Charge transfer with three strictly correlated electrons on 11 sites of a triangular lattice

A finite lattice model has three electrons, at most one per site. Along two unit vectors at 60°, the sites are A (3,0), B (2,1), C (0,2), D (1,2), E (2,2), F (3,2), G (0,3), H (1,3), J (2,3), K (3,3), L (2,4):

      A
     B
  C D E F
   G H J K
        L

The Coulomb pair energy 60/r is rounded to w = 60, 35, 30, 23, 20, 17, 17 at squared distances r² = 1, 3, 4, 7, 9, 12, 13. For 0 ≤ x ≤ 0.8 the mean occupations are ρ = A x, B 0.1, C 0.2, D 0.2, E 0.2, F 0.2, G 0.8 − x, H 0.3, J 0.8 − x, K x, L 0.2. A plan is a mixture of configurations (lists of occupied sites) with these means, and V(x) is the least mean repulsion of any plan.

The pair energies are
   B  C  D  E  F  G  H  J  K  L
A 60 23 30 35 30 20 23 23 20 17
B    35 60 60 35 30 35 30 23 20
C       60 30 20 60 35 23 17 17
D          60 30 60 60 35 23 23
E             60 35 60 60 35 30
F                23 35 60 60 35
G                   60 30 20 23
H                      60 30 35
J                         60 60
K                            60

Lower bounds. For a potential u on the sites, let c be the least of repulsion minus summed u over the 165 configurations. Averaging over a plan gives V(x) ≥ c + Σ u_i ρ_i(x), a line of slope u_A + u_K − u_G − u_J. Each u below is optimal at the stated x, and a configuration that attains c is in brackets.
1. At x = 0, u = (0, 17, 17, 52, 52, 40, 49, 77, 72, 32, 35) has c = 73 − 121 = −48 (AGJ) and Σuρ = 160.8 − 89x, so V ≥ 112.8 − 89x.
2. At x = 0.8, u = (8, 18, 0, 13, 30, 28, 0, 13, 25, 16, 8) has c = 69 − 33 = 36 (ACJ) and Σuρ = 41.5 − x, so V ≥ 77.5 − x.
3. Lines 1 and 2 cross at x ≈ 0.40, where u = (0, 15, 9, 32, 48, 36, 17, 48, 59, 28, 23) has c = 88 − 91 = −3 (ADJ) and Σuρ = 106.3 − 48x, so V ≥ 103.3 − 48x.
4. Lines 1 and 3 cross at x ≈ 0.23, where u = (0, 17, 16, 47, 52, 40, 35, 64, 68, 32, 31) has c = 73 − 103 = −30 (AGJ) and Σuρ = 140.5 − 71x, so V ≥ 110.5 − 71x.
5. Lines 2 and 3 cross at x ≈ 0.55, where u = (6, 21, 0, 19, 34, 27, 4, 19, 27, 12, 6) has c = 69 − 33 = 36 (ACJ) and Σuρ = 49.8 − 13x, so V ≥ 85.8 − 13x.
6. Lines 1 and 4 cross at x ≈ 0.13, where u = (0, 17, 21, 52, 52, 40, 40, 64, 68, 32, 31) has c = 73 − 108 = −35 (AGJ) and Σuρ = 146.5 − 76x, so V ≥ 111.5 − 76x.
7. Lines 3 and 4 cross at x ≈ 0.31, where u = (0, 17, 12, 39, 52, 37, 24, 56, 64, 29, 27) has c = 88 − 103 = −15 (ADJ) and Σuρ = 122.3 − 59x, so V ≥ 107.3 − 59x.
8. Lines 2 and 5 cross at x ≈ 0.69, where u = (8, 19, 0, 17, 34, 31, 4, 17, 31, 18, 10) has c = 69 − 39 = 30 (ACJ) and Σuρ = 53.4 − 9x, so V ≥ 83.4 − 9x.
9. Lines 4 and 7 cross at x ≈ 0.27, where u = (0, 17, 12, 43, 52, 37, 28, 60, 64, 29, 27) has c = 88 − 107 = −19 (ADJ) and Σuρ = 127.5 − 63x, so V ≥ 108.5 − 63x.
10. Lines 3 and 7 cross at x ≈ 0.36, where u = (0, 17, 11, 37, 51, 36, 22, 54, 62, 28, 26) has c = 88 − 99 = −11 (ADJ) and Σuρ = 117.3 − 56x, so V ≥ 106.3 − 56x.
11. Lines 2 and 8 cross at x ≈ 0.74, where u = (8, 18, 0, 16, 33, 31, 3, 16, 30, 18, 10) has c = 69 − 38 = 31 (ACJ) and Σuρ = 51 − 7x, so V ≥ 82 − 7x.
12. Lines 3 and 10 cross at x ≈ 0.38, where u = (0, 15, 9, 33, 49, 36, 18, 50, 60, 28, 24) has c = 88 − 93 = −5 (ADJ) and Σuρ = 109.1 − 50x, so V ≥ 104.1 − 50x.

Upper bounds. At both ends, and wherever the highest line changes, a plan attains it:
x = 0: 0.2 CHJ + 0.2 DGJ + 0.2 EGL + 0.2 FGJ + 0.1 BGJ + 0.1 GHJ costs 0.2·118 + 0.2·125 + 0.2·88 + 0.2·113 + 0.1·90 + 0.1·150 = 112.8.
Lines 1 and 6, x = 1.3/13 = 0.1: 0.2 CHJ + 0.2 EGL + 0.2 FGJ + 0.1 AGJ + 0.1 BGJ + 0.1 DGJ + 0.1 DHK costs 0.2·118 + 0.2·88 + 0.2·113 + 0.1·73 + 0.1·90 + 0.1·125 + 0.1·113 = 103.9.
Lines 6 and 4, x = 1/5 = 0.2: 0.2 AGJ + 0.1 BGJ + 0.1 CHJ + 0.1 CHK + 0.1 DFL + 0.1 DHK + 0.1 EGJ + 0.1 EGL + 0.1 FGJ costs 0.2·73 + 0.1·90 + 0.1·118 + 0.1·82 + 0.1·88 + 0.1·113 + 0.1·125 + 0.1·88 + 0.1·113 = 96.3.
Lines 4 and 9, x = 2/8 = 0.25: 0.25 AGJ + 0.2 CHK + 0.2 EGJ + 0.15 DFL + 0.1 BGJ + 0.05 DHK + 0.05 FHL costs 0.25·73 + 0.2·82 + 0.2·125 + 0.15·88 + 0.1·90 + 0.05·113 + 0.05·105 = 92.75.
Lines 9 and 7, x = 1.2/4 = 0.3: 0.2 AGJ + 0.2 CHK + 0.1 ADJ + 0.1 BGJ + 0.1 DFL + 0.1 EGJ + 0.1 EGK + 0.1 FHL costs 0.2·73 + 0.2·82 + 0.1·88 + 0.1·90 + 0.1·88 + 0.1·125 + 0.1·90 + 0.1·105 = 89.6.
Lines 7 and 10, x = 1/3: 0.2 AGJ + 1/6 CHK + 1/6 EGK + 2/15 ADJ + 2/15 FHL + 0.1 BGJ + 1/15 DFL + 1/30 CEJ costs 0.2·73 + (1/6)·82 + (1/6)·90 + (2/15)·88 + (2/15)·105 + 0.1·90 + (1/15)·88 + (1/30)·113 = 2629/30.
Lines 10 and 12, x = 2.2/6 = 11/30: 0.3 AGJ + 2/15 CHK + 2/15 DFL + 2/15 EGK + 0.1 BHK + 1/15 ADJ + 1/15 CEJ + 1/15 FHL costs 0.3·73 + (2/15)·82 + (2/15)·88 + (2/15)·90 + 0.1·88 + (1/15)·88 + (1/15)·113 + (1/15)·105 = 2573/30.
Lines 12 and 3, x = 0.8/2 = 0.4: 0.3 AGJ + 0.2 DFL + 0.1 AHK + 0.1 BHK + 0.1 CEJ + 0.1 CHK + 0.1 EGK costs 0.3·73 + 0.2·88 + 0.1·73 + 0.1·88 + 0.1·113 + 0.1·82 + 0.1·90 = 84.1.
Lines 3 and 5, x = 17.5/35 = 0.5: 0.3 AGJ + 0.2 AHK + 0.2 CEK + 0.2 DFL + 0.1 BHK costs 0.3·73 + 0.2·73 + 0.2·82 + 0.2·88 + 0.1·88 = 79.3.
Lines 5 and 8, x = 2.4/4 = 0.6: 0.3 AHK + 0.2 AGJ + 0.2 CEK + 0.1 ADK + 0.1 BFL + 0.1 DFL costs 0.3·73 + 0.2·73 + 0.2·82 + 0.1·73 + 0.1·90 + 0.1·88 = 78.
Lines 8 and 11, x = 1.4/2 = 0.7: 0.3 AHK + 0.1 ACJ + 0.1 ADK + 0.1 AEK + 0.1 AGK + 0.1 BFL + 0.1 CEK + 0.1 DFL costs 0.3·73 + 0.1·69 + 0.1·73 + 0.1·90 + 0.1·60 + 0.1·90 + 0.1·82 + 0.1·88 = 77.1.
Lines 11 and 2, x = 4.5/6 = 0.75: 0.3 AHK + 0.2 ADK + 0.15 AEK + 0.1 BFL + 0.1 CFL + 0.05 ACJ + 0.05 AGK + 0.05 CEK costs 0.3·73 + 0.2·73 + 0.15·90 + 0.1·90 + 0.1·72 + 0.05·69 + 0.05·60 + 0.05·82 = 76.75.
x = 0.8: 0.3 AHK + 0.2 ADK + 0.2 AEK + 0.1 ACK + 0.1 BFL + 0.1 CFL costs 0.3·73 + 0.2·73 + 0.2·90 + 0.1·60 + 0.1·90 + 0.1·72 = 76.7.
Mixing neighbouring plans attains it in between, so V is exact throughout. Its greatest sag below its end-to-end chord is 10.94, and relative to that the largest gap was 63% with 2 lines, 17% with 3, 16% with 4, 5.1% with 5 or 6, 3.4% with 7, 1.2% with 8, 0.83% with 9, 0.69% with 10 and 0.46% with 11.

At a kink two potentials are optimal, so their difference stops a combination of counts n from fluctuating:
x | slope | in every optimal plan
0.1 | −89 → −76 | 4n(C) − 4n(JL) − 9n(G) − 13n(H) = −13, and also n(GH) = 1
0.2 | −76 → −71 | n(CDG) = 1
0.25 | −71 → −63 | 4n(ABE) + n(FK) − 3n(G) = 1, and also n(ABEFK) = 1
0.3 | −63 → −59 | n(DGH) = 1
1/3 | −59 → −56 | n(AB) − n(DGHJ) = −1
11/30 | −56 → −50 | n(AFK) − n(DGH) = 0
0.4 | −50 → −48 | n(ABCFK) − n(H) = 1
0.5 | −48 → −13 | 19n(AB) + 4n(CF) − n(E) − 3n(K) − 4n(L) − 16n(H) − 19n(J) = 0, and also n(ABCF) = 1
0.6 | −13 → −9 | 4n(K) + 3n(FJL) + 2n(A) + n(CEG) = 6
0.7 | −9 → −7 | n(ACFKL) = 2
0.75 | −7 → −1 | 3n(ABC) + n(KL) − 2n(J) = 4, and also n(ABCKL) = 2
For any bias b between −48 and −13, V(x) − bx is least at x = 0.5.